SU(3) electrons at fillings 1/3, 2/3 and 11/10 of the lowest Landau level, with Yukawa repulsion

Electrons with three degenerate flavours on the infinite plane are confined to the lowest Landau level, with ν particles per flux quantum. Lengths are in magnetic lengths ℓ, and energies in e²/ℓ. The pair potential is v(r) = exp(−0.5r)/r, with transform v̂(k) = 2π/√(k² + 0.25). We bound ε, the least interaction energy per particle less the uniform mean field, over all flavour states, in this projected model.

Bounds are rounded outwards: lower ones and their terms down, and upper ones (the trial states' energies) up. Gaps and percentages come from the printed numbers.

The guiding centres Rⱼ have a structure factor s = ⟨|Σⱼ exp(ik·Rⱼ)|²⟩/N ≥ 0, averaged over angles and without the mean density's peak. Write x = k² and [f] = ∫s f exp(−x/2) dx. A particle has on average aₘ = 2ν − 2(−1)ᵐ + [Lₘ] ≥ 0 partners of relative angular momentum m, with Laguerre's Lₘ(x). Swapping a pair's flavours gives −(−1)ᵐ, so the SU(3) generators' structure factor, also nonnegative, has moments [Lₘ]′ = 16/3 − (4/3)aₘ for even m and −16/3 + (2/3)aₘ for odd m. With U = v̂/(4π), ε = ε₀ + [U]/2, where ε₀ = −½∫U exp(−x/2) dx = −0.43819, rounded down. Since s ≥ 0, any W ≤ U has [W] ≤ [U], and any Y ≥ 0 has [Y] ≥ 0. A certificate is a W whose moment the constraints bound from below. Interval arithmetic proves each inequality for all x > 0.

ν = 1/3.
W = 0.362L₀ + 0.043L₁ = 0.405 − 0.043x ≤ U

x | 0.5 | 1 | 2 | 3 | 4 | 7 | 10 | 15
U | 0.5774 | 0.4472 | 0.3333 | 0.2774 | 0.2425 | 0.1857 | 0.1562 | 0.1280
W | 0.3835 | 0.3620 | 0.3190 | 0.2760 | 0.2330 | 0.1040 | −0.0250 | −0.2400

So [W] = 0.638 − 0.81ν + 0.362a₀ + 0.043a₁, and ε ≥ −0.43819 + 0.18400 = −0.25419.

ν = 2/3.
W = (2099/7500)L₀ + 0.016L₁ = 2219/7500 − 0.016x ≤ U
Y = 0.0001L₀ ≥ 0

x | 0.5 | 1 | 2 | 4 | 6 | 10 | 15
U | 0.5774 | 0.4472 | 0.3333 | 0.2425 | 0.2000 | 0.1562 | 0.1280
W | 0.2879 | 0.2799 | 0.2639 | 0.2319 | 0.1999 | 0.1359 | 0.0559
Y | 0.0001 | 0.0001 | 0.0001 | 0.0001 | 0.0001 | 0.0001 | 0.0001

So [W] − [Y]′ = 0.5272 − (2219/3750)ν + 0.28a₀ + 0.016a₁, and ε ≥ −0.4382 + 0.0663 = −0.3719.

ν = 11/10. No short certificate was found that gains much.

Upper bounds come from Hartree–Fock states with full flavours and one partly filled. Uniform occupation f of a flavour gives its particles fε₀. Each crystal starts as named and is iterated towards self-consistency, which changes its pattern where marked.

State | ν = 1/3 | ν = 2/3 | ν = 11/10
uniform occupation | −0.1460 | −0.292 | −0.4023
stripes | −0.2053 (period 4.1) | −0.321 (period 4.1) | −0.4058 (period 5.9)
triangular Wigner crystal | −0.2208 | −0.329 (of holes) | −0.4067
triangular crystal of 2-particle bubbles | −0.1911 | −0.314 (of holes) | −0.4064 (relaxed to a honeycomb)

Optimized lower bounds follow, first from the pair constraints up to a given m, and last with one group of them left out.

Constraints | ν = 1/3 | ν = 2/3 | ν = 11/10 | Time
s ≥ 0 alone | −0.4382 | −0.439 | −0.4382 | –
m ≤ 1 | −0.2533 | −0.372 | −0.4382 | 0.03 s
m ≤ 3 | −0.2447 | −0.372 | −0.4382 | 0.05 s
m ≤ 5 | −0.2447 | −0.372 | −0.4382 | 0.06 s
m ≤ 7 | −0.2447 | −0.371 | −0.4382 | 0.07 s
m ≤ 11 | −0.2445 | −0.371 | −0.4382 | 0.1 s
m ≤ 15 | −0.2445 | −0.371 | −0.4382 | 0.2 s
m ≤ 19 | −0.2445 | −0.371 | −0.4382 | 0.2 s
m ≤ 18 without aₘ ≥ 0 | −0.4382 | −0.439 | −0.4382 | –
m ≤ 19 without the flavour channel | −0.2445 | −0.371 | −0.4382 | –

With gaps relative to the best trial energy:
At ν = 1/3, −0.2445 ≤ ε ≤ −0.2208 (11%); at maximal polarization, the pair constraints of the one partly filled flavour give ε ≥ −0.2437.
At ν = 2/3, −0.371 ≤ ε ≤ −0.329 (13%); at maximal polarization, the pair constraints of the one partly filled flavour give ε ≥ −0.341.
At ν = 11/10, −0.4382 ≤ ε ≤ −0.4067 (7.7%); at maximal polarization, the pair constraints of the one partly filled flavour give ε ≥ −0.4069.

The first amplitudes at the relaxations' optima are uncertified, and 0 means under 0.0005. They're left out for ν = 11/10.

m | 0 | 1 | 2 | 3 | 4 | 5 | 6 | 7
pseudopotential Vₘ | 0.546 | 0.159 | 0.0825 | 0.0511 | 0.0346 | 0.0248 | 0.0185 | 0.0141
ν = 1/3: aₘ with pair constraints | 0 | 0 | 0 | 0 | 0.49 | 5.36 | 0.12 | 0
in the best trial state | 0 | 0.28 | 0 | 1.40 | 0 | 2.08 | 0 | 1.52
ν = 2/3: aₘ with pair constraints | 0 | 0 | 4.59 | 1.18 | 0 | 0 | 0 | 3.36
in the best trial state | 0 | 2.14 | 0 | 2.70 | 0 | 3.04 | 0 | 2.76